Which solvable potential comes closest to a charge with two screening lengths in five dimensions?

In the continuum in five dimensions, H = −½∇² + V(r) in atomic units, with V(r) = −(12e^(−r) + 10e^(−10r))/r. With n radial nodes, bound the levels (n = 0, ℓ = 0), (n = 0, ℓ = 1) and (n = 1, ℓ = 0) by pointwise comparison with solvable potentials. Errors, in brackets, are relative to the binding energy.

Bounds are rounded outwards (lower ones down, upper ones up). Errors and the gap come from the printed numbers.

Let U be V plus the centrifugal term. If U − W ≥ c everywhere, min–max puts each level above c plus W's level, and U − W ≤ c puts it below. Each c is proved in interval arithmetic, for rounded parameters. Only some of the forms tried are listed. On each side the last is the best, leaving aside any that barely improves on a simpler one. Errors are measured from the middle of the node count's interval.

For n = 0, ℓ = 0, U = −(12e^(−r) + 10e^(−10r))/r + 1/r², and a validated node count gives −11.702 < E < −11.701.
- The Kratzer form, W = ½[s(s − 1)/r² − b/r], has the level ½[−b²/(2n + 2s)²]. With s = 1.36 and b = 15: W = 0.2448/r² − 7.5/r and U − W ≥ −0.18, tightest at r ≈ 0.15 and ∞. Adding ½[−(15/2.72)²] ≈ −15.21 gives E ≥ −15.4 (32%).
- The Eckart form, W = ½[s(s − 1)α²/sinh²(αr) − bα coth(αr)], has the level ½[−b²/(2n + 2s)² − α²(n + s)²] if b > 2α(n + s)². With α = 2.2, s = 1.78 and b = 27.3: W = 3.359928/sinh²(2.2r) − 30.03 coth(2.2r) and U − W ≥ 24.816, tightest at r ≈ 0.41. Adding ½[−(27.3/3.56)² − 3.916²] ≈ −37.071 gives E ≥ −12.26 (4.8%).
- Coulomb, with s = 2 and b = 27.3: W = 1/r² − 13.65/r and U − W ≤ 14.22, tightest at r ≈ 0.29. Adding ½[−(27.3/4)²] ≈ −23.29 gives E ≤ −9.0 (23%).
- Eckart, with α = 1.6, s = 2 and b = 30.6: W = 2.56/sinh²(1.6r) − 24.48 coth(1.6r) and U − W ≤ 24.6, tightest at r ≈ 0.25 and 5.3. Adding ½[−(30.6/4)² − 3.2²] ≈ −34.38 gives E ≤ −9.7 (17%).
- From above, the search found no gain from moving s away from 2 in the Coulomb form.
The gap is 22%. This is how far the two best curves lie from U:
r | 0.096 | 0.18 | 0.32 | 0.52 | 0.79
probability inside r | 2% | 14% | 50% | 85% | 98%
Eckart, below | 0.33 | 0.60 | 0.16 | 0.18 | 1.39
Eckart, above | 16.57 | 1.29 | 0.37 | 1.76 | 2.13

For n = 0, ℓ = 1, U = −(12e^(−r) + 10e^(−10r))/r + 3/r², and a validated node count gives −0.3489 < E < −0.3488.
- Eckart, with α = 1, s = 2.76 and b = 20.3: W = 2.4288/sinh²(r) − 10.15 coth(r) and U − W ≥ 10.146, tightest at r ≈ 0.87 and ∞. Adding ½[−(20.3/5.52)² − 2.76²] ≈ −10.5709 gives E ≥ −0.425 (22%).
- Eckart, with α = 0.98, s = 3 and b = 23.5: W = 2.8812/sinh²(0.98r) − 11.515 coth(0.98r) and U − W ≤ 11.691, tightest at r ≈ 0.74 and 2.5. Adding ½[−(23.5/6)² − 2.94²] ≈ −11.9919 gives E ≤ −0.300 (14%).

For n = 1, ℓ = 0, U = −(12e^(−r) + 10e^(−10r))/r + 1/r², and a validated node count gives −1.300 < E < −1.299.
- Eckart, with α = 0.94, s = 1.6 and b = 20.9: W = 0.424128/sinh²(0.94r) − 9.823 coth(0.94r) and U − W ≥ 9.58, tightest at r ≈ 1.1. Adding ½[−(20.9/5.2)² − 2.444²] ≈ −11.064 gives E ≥ −1.49 (15%).
- Eckart, with α = 0.9, s = 2 and b = 23.3: W = 0.81/sinh²(0.9r) − 10.485 coth(0.9r) and U − W ≤ 10.515, tightest at r ≈ 0.66 and 4.9. Adding ½[−(23.3/6)² − 2.7²] ≈ −11.185 gives E ≤ −0.67 (48%).

By these comparisons, the step from (n = 1, ℓ = 0) up to (n = 0, ℓ = 1) is between 0.24 and 1.19, which proves their order.